Raising a lower bound one Pauli string at a time: one C–H σ bond and one Zn–C σ bond of dimethylzinc, in a state of higher spin

Dimethylzinc (C₂H₆Zn, SMILES C[Zn]C, with its heavy atoms numbered from the left). Bond lengths in Å: Zn–C3 2.04; C3–H8 1.09. We keep 4 electrons in 4 delocalized RHF/def2-SVP orbitals, named by their main parts, and freeze the other 44. Filled in the mean field: 1 = σ(C3–H8) + σ(Zn–C3), 2 = σ(C3–H8) − σ(Zn–C3). Empty: 3 = σ*(Zn–C3), 4 = σ*(C3–H8).

Here we take a higher spin than the mean field has, and keep the same orbitals and geometry.

With 3 up and 1 down electron there are 16 determinants, which fit in 4 qubits. Qubits 1 and 2 say which orbital has no up electron, as 00, 10, 01 or 11 for orbitals 1 to 4, and qubits 3 and 4 say which holds the down electron. In Pauli strings, with rounded coefficients in millihartree and without its constant or any very small terms, H is defined as this sum:
15 X1 + 101 Z1 − 11 X2 + 364 Z2 + 17 X3 − 104 Z3 + 4 X4 − 347 Z4 + 9 X1X2 − 14 X1Z2 − 9 Y1Y2 + 10 Z1X2 + 15 Z1Z2 + 13 X1X3 − 6 X1Z3 + 6 Z1X3 − 10 Z1Z3 + 10 X1X4 − 2 X1Z4 + 8 Z1X4 − 2 Z1Z4 − 10 X2X3 + 8 X2Z3 + 2 Z2X3 − 2 Z2Z3 − 16 X2X4 + 3 X2Z4 + 3 Z2X4 − 7 Z2Z4 − 16 X3X4 + 18 Y3Y4 + 7 Z3X4 + 7 Z3Z4 − 5 X1X2X3 + 10 X1Z2X3 + 2 X1X2Z4 − 5 X1Z2X4 − 5 X1X3X4 + 10 X1X3Z4 + 4 X1Y3Y4 + 3 X1Z3X4 + 10 X1Z3Z4 + 4 Y1Y2X3 − 6 Y1Y2Z3 − 6 Y1Y2X4 − 3 Z1X2X3 − 10 Z1Z2X3 + 3 Z1X2X4 + 8 Z1Z2X4 − 2 Z1Z2Z4 + 6 Z1Y3Y4 + 5 X2X3Z4 + 6 X2Y3Y4 + 3 X2Z3X4 + 8 X2Z3Z4 − 2 Z2X3X4 − 2 Z2Z3Z4 + 49 X1X2X3X4 − 8 X1X2X3Z4 − 9 X1X2Y3Y4 − 41 X1X2Z3X4 − 3 X1X2Z3Z4 − 8 X1Z2X3X4 + 36 X1Z2X3Z4 + 17 X1Z2Y3Y4 + 10 X1Z2Z3X4 + 40 X1Z2Z3Z4 − 9 Y1Y2X3X4 + 17 Y1Y2X3Z4 + 39 Y1Y2Y3Y4 + 9 Y1Y2Z3X4 + 22 Y1Y2Z3Z4 + 41 Z1X2X3X4 − 10 Z1X2X3Z4 − 9 Z1X2Y3Y4 − 39 Z1X2Z3X4 − 7 Z1X2Z3Z4 + 3 Z1Z2X3X4 − 40 Z1Z2X3Z4 − 22 Z1Z2Y3Y4 − 7 Z1Z2Z3X4 − 50 Z1Z2Z3Z4

E₀ is the lowest eigenvalue of this H. Its energy is linear in the moments, the expectation values of Pauli strings. As H is real, we can take the state to be real, so that strings with an odd number of Y's have moment zero. Minimizing ⟨H⟩ over all values of the moments that meet a chosen set of necessary conditions is a semidefinite program, and gives a lower bound (the moment or sum-of-squares hierarchy, or bootstrap).

The conditions that we impose are:
- Box bounds: every moment is within ±1.
- The square O†O has ⟨O†O⟩ ≥ 0 for every real combination O of the operators in a chosen basis, so that their moment matrix ⟨A†B⟩ is positive semidefinite. The basis can hold 1 and any string on one or two qubits, times i if it has an odd number of Y's. Products follow from X² = Y² = Z² = 1, XY = iZ, YZ = iX and ZX = iY. A moment enters the program when it first appears in H or in a condition, so a larger basis can bring new unknowns. So we test a candidate on the known part of its matrix, leaving out the operators whose products with it are new moments.

This H is small enough to diagonalize, so we do that first. To make a trial state, we take the main kets of the exact lowest state, and optimize and round their amplitudes. This trial state, which we don't normalize, gives an upper bound. Its kets give the qubits in order, with Z = 1 on 0 and Z = −1 on 1.
ψ = 200|1100⟩ + 32|1110⟩ − 13|0011⟩ + 10|0100⟩ + 8|1011⟩ + 6|0001⟩ + 5|0010⟩ + 5|0110⟩ − 3|1001⟩ − 3|0111⟩ − 2|1000⟩
Its energy is U ≈ −942.648. By the gap we mean U minus the lower bound, and by a gain or loss a rise or fall of the lower bound. We also use E₀ to judge our progress and decide when to stop.

We start with these operators in the basis:
Basis: 1, X1, iY1, Z1, X2, iY2, Z2, X3, iY3, Z3, X4, iY4, Z4, X1X3, iX1Y3, X1Z3, iY1X3, Y1Y3, iY1Z3, Z1X3, iZ1Y3, Z1Z3, X2X4, iX2Y4, X2Z4, iY2X4, Y2Y4, iY2Z4, Z2X4, iZ2Y4, Z2Z4
The bound is then −944.588.

At each step we look for single operators or small groups that would rule out the current minimizer, and shortlist them, mainly by cheap estimates that use ψ. We try each candidate by solving again, and keep the one that raises the bound most per operator. Those that we show or work through are picked afterwards: the winner, and a sample that favours large gains and violations. Choices are made before rounding, and ties or very near ties are broken arbitrarily. Gains, losses and computed bounds follow from the rounded gaps, so a very small gain or loss shows as zero. Moments, matrix entries, weights and other diagnostics are each rounded from unrounded values, so they can disagree in the last digits, or show as zero when small. Numbers are computed in floating point unless they are called proved. Proved bounds are rounded outwards, and the windows between them come from the printed numbers. By the minimizer we mean the optimal moments, taken near their analytic centre if they aren't unique.

The dual solution is a certificate: it writes ⟨H⟩ as the bound plus nonnegative terms, such as weighted squares. A term's slack is its value in ψ, so the slacks add up to the gap and show where the bound, or ψ, falls short. In a tight certificate, an operator's square can therefore have a large weight only if the operator nearly annihilates ψ. A certificate's split into squares isn't unique, so squares that we quote in different places can come from different splits. If a square averages to −v at the minimizer, forcing it up to zero should raise the bound by about kv²/2, where k is its stiffness. A new operator often gains more than that, since it allows other squares too. One extra solve gives the stiffness of every square: 1/k = gᵀ(∇²Φ)⁻¹g, where g is the gradient of that average with respect to the independent moments, and Φ = −μ Σ log det is the interior-point solver's barrier, summed over the blocks and scalar inequalities, at the central path's point with μ = gap/200.

Step 1. The gap is 1.940. We try 42 candidates, and show 8.
Terms with most slack, taking at most one from each block: the square of Z2 − 0.7 Z1X3 − 0.7 X2X4 + 1.82 + … with weight 10 has 1.40.
The off-diagonal moments that lower the minimizer's energy most, relative to ψ, are ⟨Y1Y2Y3Y4⟩ = −0.163 (−0.140 in ψ; coefficient 39 in ⟨H⟩, counting every term with this moment), ⟨X1X2X3X4⟩ = −0.131 (−0.113 in ψ; coefficient 49 in ⟨H⟩) and ⟨X1Z2Z3Z4⟩ = −0.106 (−0.093 in ψ; coefficient 40 in ⟨H⟩).
add | lowest eigenvector of the enlarged matrix | eigenvalue −v | eigenvector's square in ψ | k | kv²/2 | gain
Z1X2 | 0.5 X2 − 0.3 iY2 + 0.3 Z1X2 − 0.3 Y2Y4 + … | −0.0055 | 0.013 | 5600 | 0.085 | 0.239
Z1Z2 | 0.6 Z1Z2 + 0.4 Z1 + 0.4 Z2 + 0.4 + … | −0.045 | 0.042 | 750 | 0.76 | 0.649
Z1Z4 | 0.6 Z1Z4 − 0.4 Z1 + 0.3 Z4 − 0.3 Z2 + … | −0.045 | 0.041 | 730 | 0.74 | 0.587
Z2X3 | 0.5 X3 + 0.4 Z2X3 − 0.3 X1X3 − 0.3 + … | −0.019 | 0.028 | 1900 | 0.34 | 0.685
iZ2Y3 | 0.5 iY3 − 0.4 iX1Y3 + 0.4 iZ2Y3 − 0.3 Y1Y3 + … | −0.012 | 0.010 | 6300 | 0.45 | 0.642
X3Z4 | 0.5 X3 − 0.4 X3Z4 − 0.3 X1X3 − 0.3 + … | −0.017 | 0.028 | 1500 | 0.22 | 0.601
Y3Y4 | 0.5 iY2X4 + 0.4 iX2Y4 − 0.3 iY1X3 − 0.05 Y3Y4 + … | −0.0016 | 0.0020 | 19000 | 0.024 | 0.028
Z3Z4 | 0.6 Z3Z4 − 0.4 Z3 − 0.3 Z4 + 0.4 + … | −0.043 | 0.043 | 690 | 0.64 | 0.592
We keep Z2X3. To see why Z2X3 and X3 go together, note that Z2X3|1100⟩ = −X3|1100⟩. So this ket of ψ is annihilated by Z2X3 + X3. Its square averages to 0.030 in ψ, against 1.0 for Z2X3 alone. The new certificate has Z2X3 in the square of iY1X3 + 0.96 X3 + 0.68 Z2X3 − 0.61 Y1Y3 + …, with weight 23.

Step 2. The gap is 1.255. We try 41 candidates, and show 8.
Terms with most slack: the square of iY1X3 + 0.82 X3 + 0.78 iX2Y4 + 0.77 X2X4 + … with weight 18 has 0.68.
The minimizer has ⟨Z3Z4⟩ = 0.898 (0.95 in ψ), ⟨Z2Z3⟩ = −0.906 (−0.95 in ψ), ⟨Z2⟩ = −0.981, ⟨Z3⟩ = 0.930, ⟨Z4⟩ = 0.983 and ⟨Z2Z3Z4⟩ = −0.925. For O = X3 + iY3 − iY3Z4 + 0.93 Z2X3,
⟨O†O⟩ = 3.8649 − 2⟨Z3⟩ + 2⟨Z3Z4⟩ + 1.86⟨Z2⟩ − 2⟨Z4⟩ − 1.86⟨Z2Z3⟩ + 1.86⟨Z2Z3Z4⟩ = 3.865 (diagonal) − 3.890 (cross terms) = −0.025, against 0.10 in ψ.
Adding iY3Z4 would give the enlarged matrix the lowest eigenvalue −0.017, whose eigenvector's square has stiffness 2100, which suggests a gain of 0.30. It gains 0.454.
Gains from other candidates: iY1Z2 → 0.253; Z1Z2 → 0.370; iZ1Y4 → 0.123; Z1Z4 → 0.370; iZ2Y3 → 0.452; iY3X4 → 0.038; Z3Z4 → 0.336.
We keep iY3Z4. Note that iY3Z4|1100⟩ = iY3|1100⟩. So this ket of ψ is annihilated by iY3Z4 − iY3. Its square averages to 0.028 in ψ, against 1.0 for iY3Z4 alone. The new certificate has iY3Z4 in the square of Y1Y3 + 0.65 Y2Y4 − 0.63 iY1X3 + 0.55 iY3Z4 − 0.46 iY3 + …, with weight 27.

Step 3. The gap is 0.801. We try 40 candidates.
Terms with most slack: the square of Y1Y3 − 0.95 iY1X3 − 0.57 iY2Z4 − 0.53 Z2X3 + … with weight 23 has 0.33.
Off the diagonal, the energy is lowered most by ⟨X1Z2Z3Z4⟩ = −0.104 (−0.093 in ψ; coefficient 40 in ⟨H⟩), ⟨Y1Y2Y3Y4⟩ = −0.151 (−0.140 in ψ; coefficient 39 in ⟨H⟩) and ⟨X1X2X3X4⟩ = −0.121 (−0.113 in ψ; coefficient 49 in ⟨H⟩).
As a check, we then solve for each operator not yet in the basis, with these gains: X1X2 → 0.123; iX1Y2 → 0.150; X1Z2 → 0.169; iY1X2 → 0.133; Y1Y2 → 0.131; iY1Z2 → 0.140; Z1X2 → 0.120; iZ1Y2 → 0.158; Z1Z2 → 0.115; X1X4 → 0.070; iX1Y4 → 0.069; X1Z4 → 0.143; iY1X4 → 0.044; Y1Y4 → 0.046; iY1Z4 → 0.178; Z1X4 → 0.077; iZ1Y4 → 0.079; Z1Z4 → 0.161; X2X3 → 0.039; iX2Y3 → 0.043; X2Z3 → 0.118; iY2X3 → 0.031; Y2Y3 → 0.036; iY2Z3 → 0.131; iZ2Y3 → 0.084; Z2Z3 → 0.106; X3X4 → 0.036; iX3Y4 → 0.039; X3Z4 → 0.033; iY3X4 → 0.035; Y3Y4 → 0.036; Z3X4 → 0.095; iZ3Y4 → 0.110; Z3Z4 → 0.091.
The best of these is also the best of our candidates. We keep iY1Z4. Note that iY1Z4|1100⟩ = iY1|1100⟩. So this ket of ψ is annihilated by iY1Z4 − iY1. Its square averages to 0.028 in ψ, against 1.0 for iY1Z4 alone. The new certificate has iY1Z4 in the square of X2X4 + 0.82 Z2Z4 + 0.69 iX2Y4 − 0.31 iY1Z4 + 0.3 iY1 + …, with weight 38.

Step 4. The gap is 0.623. We try 38 candidates, and show 8.
add | eigenvector | −v | in ψ | k | kv²/2 | gain
X1X2 | 0.4 X3 + 0.3 Z2X3 + 0.3 iX1Y3 − 0.07 X1X2 + … | −0.0041 | 0.0032 | 12000 | 0.10 | 0.107
X1Z2 | 0.4 X1 + 0.4 X1Z2 − 0.4 iY1 + 0.3 iY1Z4 + … | −0.0057 | 0.0053 | 6300 | 0.10 | 0.134
iZ1Y2 | 0.4 iX2Y4 − 0.3 X2 + 0.3 iY2Z4 + 0.2 iZ1Y2 + … | −0.0027 | 0.0020 | 21000 | 0.077 | 0.141
Y1Y4 | 0.3 Z1 − 0.3 X2X4 + 0.05 Y1Y4 + 0.3 + … | −0.0013 | 0.0014 | 21000 | 0.018 | 0.037
iZ1Y4 | 0.6 X2X4 − 0.3 X2Z4 − 0.3 iY2X4 + 0.2 iZ1Y4 + … | −0.0018 | 0.0011 | 22000 | 0.036 | 0.064
Z1Z4 | 0.4 Z1Z4 + 0.4 Z2Z4 − 0.3 Z1 − 0.2 X2 + … | −0.0065 | 0.0048 | 2600 | 0.055 | 0.114
X2X3 | 0.4 iY1X3 + 0.3 Y2Y4 − 0.3 X1X3 + 0.05 X2X3 + … | −0.00094 | 0.0010 | 30000 | 0.013 | 0.029
X2Z3 | 0.4 Z4 + 0.3 Z2 − 0.3 X2Z4 + 0.1 X2Z3 + … | −0.0017 | 0.0012 | 28000 | 0.040 | 0.084
We keep iZ1Y2. Note that iZ1Y2|1100⟩ = −iY2|1100⟩. So this ket of ψ is annihilated by iZ1Y2 + iY2. Its square averages to 0.035 in ψ, against 1.0 for iZ1Y2 alone.

Step 5. The gap is 0.482. We try 38 candidates, and show 7.
Off the diagonal, the energy is lowered most by ⟨Y1Y2Z3Z4⟩ = −0.015 (0.006 in ψ; coefficient 22 in ⟨H⟩), ⟨X1X2X3X4⟩ = −0.120 (−0.113 in ψ; coefficient 49 in ⟨H⟩), ⟨X1Z2Z3Z4⟩ = −0.102 (−0.093 in ψ; coefficient 40 in ⟨H⟩) and ⟨Y1Y2Y3Y4⟩ = −0.148 (−0.140 in ψ; coefficient 39 in ⟨H⟩).
add | eigenvector | −v | in ψ | k | kv²/2 | gain
X1Z2 | 0.4 X1Z2 + 0.3 X1 − 0.3 iY1 + 0.3 X3 + … | −0.0039 | 0.0039 | 6800 | 0.052 | 0.083
Z1X2 | 0.4 X2 + 0.4 Z1X2 − 0.4 iY2 − 0.3 iZ1Y2 + … | −0.0028 | 0.0044 | 7800 | 0.031 | 0.082
Z1Z2 | 0.4 Z1 + 0.4 Z1Z2 + 0.3 X4 + 0.3 Z2X4 + … | −0.0034 | 0.0016 | 7600 | 0.044 | 0.097
iX1Y4 | 0.4 iX2Y4 − 0.3 Z4 − 0.3 Z2 − 0.05 iX1Y4 + … | −0.0017 | 0.0015 | 29000 | 0.042 | 0.063
Z1Z4 | 0.4 Z1Z4 − 0.4 Z1 + 0.3 Z2Z4 + 0.3 Z4 + … | −0.0040 | 0.0017 | 6800 | 0.054 | 0.099
X2Z3 | 0.3 iX2Y4 + 0.3 Z4 + 0.3 Z2 + 0.1 X2Z3 + … | −0.0010 | 0.0011 | 38000 | 0.019 | 0.043
iZ2Y3 | 0.4 iZ2Y3 + 0.4 X1Z3 − 0.3 iY1Z3 + 0.3 Z2Z4 + … | −0.0015 | 0.0022 | 16000 | 0.018 | 0.041
We keep Z1Z4. Note that Z1Z4|1100⟩ = −Z4|1100⟩. So this ket of ψ is annihilated by Z1Z4 + Z4. Its square averages to 0.035 in ψ, against 1.0 for Z1Z4 alone.

Step 6. The gap is 0.383. We try 36 candidates, and show 8.
Terms with most slack: the square of Z2X4 − 0.92 iY4 − 0.86 iY2 + 0.83 iZ2Y4 + … with weight 23 has 0.20.
add | eigenvector | −v | in ψ | k | kv²/2 | gain
X1X2 | 0.4 iY2X4 − 0.4 iY1X3 − 0.3 Y2Y4 + 0.06 X1X2 + … | −0.0010 | 0.0013 | 31000 | 0.016 | 0.020
X1Z2 | 0.4 iY1X3 + 0.3 X1Z2 − 0.3 Y1Y3 + 0.3 iY2Z4 + … | −0.0020 | 0.0018 | 14000 | 0.028 | 0.055
iX1Y4 | 0.4 Z4 − 0.3 Z1 − 0.3 iX2Y4 + 0.05 iX1Y4 + … | −0.0017 | 0.0015 | 27000 | 0.039 | 0.058
iX1Y4, Y1Y4, X2X3 | 0.5 Y1Y4 + 0.5 iX1Y4 + 0.5 Y1Y3 + 0.4 iX1Y3 + … | −0.0064 | 0.00074 | 2200 | 0.045 | 0.128
X2X3 | 0.4 Z4 + 0.4 Z2 + 0.3 iY1Z3 − 0.04 X2X3 + … | −0.00073 | 0.00058 | 45000 | 0.012 | 0.022
X2Z3 | 0.4 iX2Y4 + 0.3 Z2 + 0.3 X2X4 + 0.1 X2Z3 + … | −0.0010 | 0.00089 | 30000 | 0.015 | 0.040
iY2Z3 | 0.3 Y2Y4 − 0.3 iY2X4 − 0.3 iY1Z3 − 0.1 iY2Z3 + … | −0.0011 | 0.00067 | 30000 | 0.018 | 0.041
Z3X4 | 0.6 iX2Y4 − 0.3 iX1Y3 + 0.3 iY2X4 − 0.1 Z3X4 + … | −0.00093 | 0.00079 | 30000 | 0.013 | 0.028
We keep iX1Y4.

With 6 operators added, the bound is −942.973 and the gap is 0.325. We stop here, because little is left to gain in this way.

Putting every allowed operator into the basis would leave a gap of 0.212.

The sum-of-squares certificate for the conditions that we chose, rounded to rational numbers and verified in exact arithmetic, proves E₀ ≥ −942.973. These are some of its main squares:
weight | operator | slack
135 | iX2Y4 + 0.81 X2X4 + 0.71 Y2Y4 − 0.5 iY2X4 + … | 0.061
47 | Z2Z4 − 0.51 Z1Z3 + 0.44 X1Z3 − 0.4 Z1X3 + … | 0.025
44 | X2X4 − 0.55 iY2X4 + 0.42 Z1X3 − 0.39 Y2Y4 + … | 0.022
36 | iY1X3 − 0.9 Y1Y3 − 0.48 X1X3 + 0.33 Z2X3 + … | 0.054
33 | iZ2Y4 − 0.93 X4 + 0.47 Z2X4 − 0.41 iY4 + … | 0.075
26 | iY2Z4 − 0.86 X2 − 0.55 X2Z4 − 0.48 Z2X4 + … | 0.051

With the trial state, we have proved −942.973 ≤ E₀ ≤ −942.647, a window of 0.326. Our earlier diagonalization gave E₀ ≈ −942.860, so the lower bound is off by 0.113 and the upper by 0.213.